Anticommuting sets for eight Majorana fermions with ten couplings

The γᵢ are Hermitian, with γᵢγⱼ + γⱼγᵢ = 2δᵢⱼ, and act on 16 states, of both fermion parities. A string is a Hermitian product such as iγ₁γ₂, and squares to 1. Enclose the lowest eigenvalue E₀ of
  (a) H = −iγ₁γ₃ − 2iγ₁γ₄ + 2iγ₄γ₅ + γ₁γ₂γ₃γ₇ + γ₁γ₂γ₄γ₅ − 2γ₁γ₃γ₅γ₆ + 2γ₁γ₃γ₆γ₇ + 2γ₁γ₃γ₆γ₈ + γ₂γ₃γ₄γ₇ − γ₂γ₃γ₅γ₆
  (b) H = 2iγ₁γ₃ + 3iγ₁γ₄ + 3iγ₄γ₅ − 2γ₁γ₂γ₃γ₇ + 4γ₁γ₂γ₄γ₅ − 4γ₁γ₃γ₅γ₆ + γ₁γ₃γ₆γ₇ + 2γ₁γ₃γ₆γ₈ + 3γ₂γ₃γ₄γ₇ + 2γ₂γ₃γ₅γ₆

Bounds are rounded outwards (lower ones down, upper ones up). Percentages come from the rounded numbers as printed.

(a) Giving each term its own lowest eigenvalue, E₀ ≥ −15. These terms anticommute:
  iγ₁γ₃ with iγ₁γ₄, γ₁γ₂γ₄γ₅, γ₂γ₃γ₄γ₇, γ₂γ₃γ₅γ₆
  iγ₁γ₄ with iγ₄γ₅, γ₁γ₂γ₃γ₇, γ₁γ₃γ₅γ₆, γ₁γ₃γ₆γ₇, γ₁γ₃γ₆γ₈, γ₂γ₃γ₄γ₇
  iγ₄γ₅ with γ₁γ₃γ₅γ₆, γ₂γ₃γ₄γ₇, γ₂γ₃γ₅γ₆
  γ₁γ₂γ₃γ₇ with γ₁γ₃γ₆γ₇, γ₂γ₃γ₄γ₇
  γ₁γ₂γ₄γ₅ with γ₁γ₃γ₆γ₇, γ₁γ₃γ₆γ₈
  γ₁γ₃γ₅γ₆ with γ₁γ₃γ₆γ₇, γ₁γ₃γ₆γ₈, γ₂γ₃γ₄γ₇, γ₂γ₃γ₅γ₆
  γ₁γ₃γ₆γ₇ with γ₁γ₃γ₆γ₈
  γ₁γ₃γ₆γ₈ with γ₂γ₃γ₄γ₇
A sum Σ aP of mutually anticommuting strings squares to Σ a², so it is at least −√(Σ a²). Splitting the terms into such groups,
  −iγ₁γ₃ + γ₁γ₂γ₄γ₅ ≥ −√(1 + 1) = −√2
  −2iγ₁γ₄ − 2γ₁γ₃γ₅γ₆ + 2γ₁γ₃γ₆γ₇ + 2γ₁γ₃γ₆γ₈ ≥ −√(4 + 4 + 4 + 4) = −4
  2iγ₄γ₅ − γ₂γ₃γ₅γ₆ ≥ −√(4 + 1) = −√5
  γ₁γ₂γ₃γ₇ + γ₂γ₃γ₄γ₇ ≥ −√(1 + 1) = −√2
and E₀ ≥ −4 − 2√2 − √5 ≥ −9.0645.

Putting a = ⟨P⟩ gives Σ⟨P⟩² ≤ 1 on any such set. These inequalities can be added with weights, even where the sets overlap. The weighted sets
  1 × {iγ₁γ₃, γ₁γ₂γ₄γ₅}
  4 × {iγ₄γ₅, γ₁γ₃γ₅γ₆, γ₂γ₃γ₅γ₆}
  2 × {iγ₁γ₃, iγ₁γ₄, γ₂γ₃γ₄γ₇}
  3 × {iγ₁γ₄, iγ₄γ₅, γ₁γ₃γ₅γ₆, γ₂γ₃γ₄γ₇}
  3 × {iγ₁γ₄, γ₁γ₂γ₃γ₇, γ₁γ₃γ₆γ₇}
  4 × {iγ₁γ₄, γ₁γ₃γ₅γ₆, γ₁γ₃γ₆γ₇, γ₁γ₃γ₆γ₈}
  3 × {γ₁γ₂γ₄γ₅, γ₁γ₃γ₆γ₇, γ₁γ₃γ₆γ₈}
add up to 3⟨iγ₁γ₃⟩² + 12⟨iγ₁γ₄⟩² + 7⟨iγ₄γ₅⟩² + 3⟨γ₁γ₂γ₃γ₇⟩² + 4⟨γ₁γ₂γ₄γ₅⟩² + 11⟨γ₁γ₃γ₅γ₆⟩² + 10⟨γ₁γ₃γ₆γ₇⟩² + 7⟨γ₁γ₃γ₆γ₈⟩² + 5⟨γ₂γ₃γ₄γ₇⟩² + 4⟨γ₂γ₃γ₅γ₆⟩² ≤ 20. By Cauchy–Schwarz, with each squared coupling divided by its coefficient in that sum,
  ⟨H⟩² ≤ 20·(1/3 + 4/12 + 4/7 + 1/3 + 1/4 + 4/11 + 4/10 + 4/7 + 1/5 + 1/4) = 5554/77,
so E₀ ≥ −8.4930.

For an upper bound, start from the uniform mixture with γ₂γ₃γ₅γ₆ = 1, γ₂γ₃γ₄γ₇ = γ₁γ₃γ₆γ₇ = −1. With c = cos θ and s = sin θ, U = exp(iθG/2) has U†PU = cP + i·sPG if P anticommutes with G. Apply U in turn for
  G = γ₁γ₂γ₅γ₆, c₁ = 3/5, s₁ = −4/5
  G = iγ₇γ₈, c₂ = 4/5, s₂ = 3/5
  G = iγ₅γ₇, c₃ = 12/13, s₃ = −5/13
  G = γ₃γ₄γ₆γ₇, c₄ = 12/13, s₄ = −5/13
Only products of the fixed strings have nonzero means in the starting state, so ⟨iγ₁γ₃⟩ = −s₁c₄ = 48/65, ⟨iγ₁γ₄⟩ = −c₂c₃s₄ = 48/169, ⟨iγ₄γ₅⟩ = s₁c₃c₄ = −576/845, ⟨γ₁γ₂γ₃γ₇⟩ = ⟨γ₁γ₂γ₄γ₅⟩ = 0, ⟨γ₁γ₃γ₅γ₆⟩ = −c₂s₃ = 4/13, ⟨γ₁γ₃γ₆γ₇⟩ = −c₂c₃c₄ = −576/845, ⟨γ₁γ₃γ₆γ₈⟩ = −s₂ = −3/5, ⟨γ₂γ₃γ₄γ₇⟩ = −c₁c₂c₃c₄ = −1728/4225, ⟨γ₂γ₃γ₅γ₆⟩ = c₁c₃ = 36/65. This gives ⟨H⟩ = −48/65 − 2·(48/169) + 2·(−576/845) − 2·(4/13) + 2·(−576/845) + 2·(−3/5) − 1728/4225 − 36/65 ≤ −6.8113.

Hence −8.4930 ≤ E₀ ≤ −6.8113, a gap of 25% of the trial energy's depth below the spectrum's mean (at 0). Numerically (uncertified) E₀ ≈ −7.8638, so the upper bound has 63% of the slack. In the numerical ground state the sets have Σ⟨P⟩² ≈ 0.74, 0.93, 0.82, 0.91, 0.92, 0.92, 0.81. Equality in the bound would need, among other things, ⟨γ₁γ₂γ₄γ₅⟩ ≈ −0.59, ⟨iγ₁γ₄⟩ ≈ 0.39 and ⟨γ₁γ₃γ₅γ₆⟩ ≈ 0.43, where that state has −0.33, 0.30 and 0.35.

(b) Term by term, E₀ ≥ −26. Grouping the terms,
  2iγ₁γ₃ + 2γ₂γ₃γ₅γ₆ ≥ −√(4 + 4) = −2√2
  3iγ₁γ₄ + 3iγ₄γ₅ − 4γ₁γ₃γ₅γ₆ + 3γ₂γ₃γ₄γ₇ ≥ −√(9 + 9 + 16 + 9) = −√43
  4γ₁γ₂γ₄γ₅ + γ₁γ₃γ₆γ₇ + 2γ₁γ₃γ₆γ₈ ≥ −√(16 + 1 + 4) = −√21
  −2γ₁γ₂γ₃γ₇ ≥ −2
and E₀ ≥ −2 − 2√2 − √21 − √43 ≥ −15.9685.

The weighted sets
  4 × {iγ₁γ₃, γ₁γ₂γ₄γ₅}
  4 × {iγ₄γ₅, γ₁γ₃γ₅γ₆, γ₂γ₃γ₅γ₆}
  3 × {iγ₁γ₄, iγ₄γ₅, γ₁γ₃γ₅γ₆, γ₂γ₃γ₄γ₇}
  3 × {iγ₁γ₄, γ₁γ₂γ₃γ₇, γ₂γ₃γ₄γ₇}
  2 × {iγ₁γ₄, γ₁γ₃γ₅γ₆, γ₁γ₃γ₆γ₈, γ₂γ₃γ₄γ₇}
  3 × {γ₁γ₂γ₄γ₅, γ₁γ₃γ₆γ₇, γ₁γ₃γ₆γ₈}
add up to 4⟨iγ₁γ₃⟩² + 8⟨iγ₁γ₄⟩² + 7⟨iγ₄γ₅⟩² + 3⟨γ₁γ₂γ₃γ₇⟩² + 7⟨γ₁γ₂γ₄γ₅⟩² + 9⟨γ₁γ₃γ₅γ₆⟩² + 3⟨γ₁γ₃γ₆γ₇⟩² + 5⟨γ₁γ₃γ₆γ₈⟩² + 8⟨γ₂γ₃γ₄γ₇⟩² + 4⟨γ₂γ₃γ₅γ₆⟩² ≤ 19. By Cauchy–Schwarz,
  ⟨H⟩² ≤ 19·(4/4 + 9/8 + 9/7 + 4/3 + 16/7 + 16/9 + 1/3 + 4/5 + 9/8 + 4/4) = 288857/1260,
so E₀ ≥ −15.1411.

For an upper bound, start from the uniform mixture with γ₁γ₂γ₄γ₅ = −1, γ₁γ₃γ₅γ₆ = γ₁γ₂γ₃γ₇ = 1. Apply U in turn for
  G = γ₁γ₃γ₄γ₆, c₁ = 4/5, s₁ = −3/5
  G = iγ₁γ₄, c₂ = 12/13, s₂ = −5/13
  G = γ₃γ₄γ₅γ₆, c₃ = 15/17, s₃ = −8/17
  G = γ₂γ₃γ₄γ₅, c₄ = 12/13, s₄ = 5/13
Then ⟨iγ₁γ₃⟩ = −s₄ = −5/13, ⟨iγ₁γ₄⟩ = c₁c₂s₃c₄ = −4608/14365, ⟨iγ₄γ₅⟩ = s₁c₂ = −36/65, ⟨γ₁γ₂γ₃γ₇⟩ = c₂c₃ = 180/221, ⟨γ₁γ₂γ₄γ₅⟩ = −c₄ = −12/13, ⟨γ₁γ₃γ₅γ₆⟩ = c₁c₂c₃ = 144/221, ⟨γ₁γ₃γ₆γ₇⟩ = c₂s₃s₄ = −480/2873, ⟨γ₁γ₃γ₆γ₈⟩ = 0, ⟨γ₂γ₃γ₄γ₇⟩ = s₂c₄ = −60/169, ⟨γ₂γ₃γ₅γ₆⟩ = s₁s₂s₃c₄ = −288/2873. This gives ⟨H⟩ = 2·(−5/13) + 3·(−4608/14365) + 3·(−36/65) − 2·(180/221) + 4·(−12/13) − 4·(144/221) − 480/2873 + 3·(−60/169) + 2·(−288/2873) ≤ −12.7533.

Hence −15.1411 ≤ E₀ ≤ −12.7533, a gap of 19% of the trial energy's depth below the spectrum's mean (at 0). Numerically E₀ ≈ −13.9770, so the upper bound has 51% of the slack. In the ground state the sets have Σ⟨P⟩² ≈ 0.90, 0.86, 0.89, 0.88, 0.76, 0.88. Equality in the bound would need, among other things, ⟨iγ₁γ₄⟩ ≈ −0.47, ⟨iγ₁γ₃⟩ ≈ −0.63 and ⟨γ₂γ₃γ₅γ₆⟩ ≈ −0.63, where that state has −0.37, −0.50 and −0.51.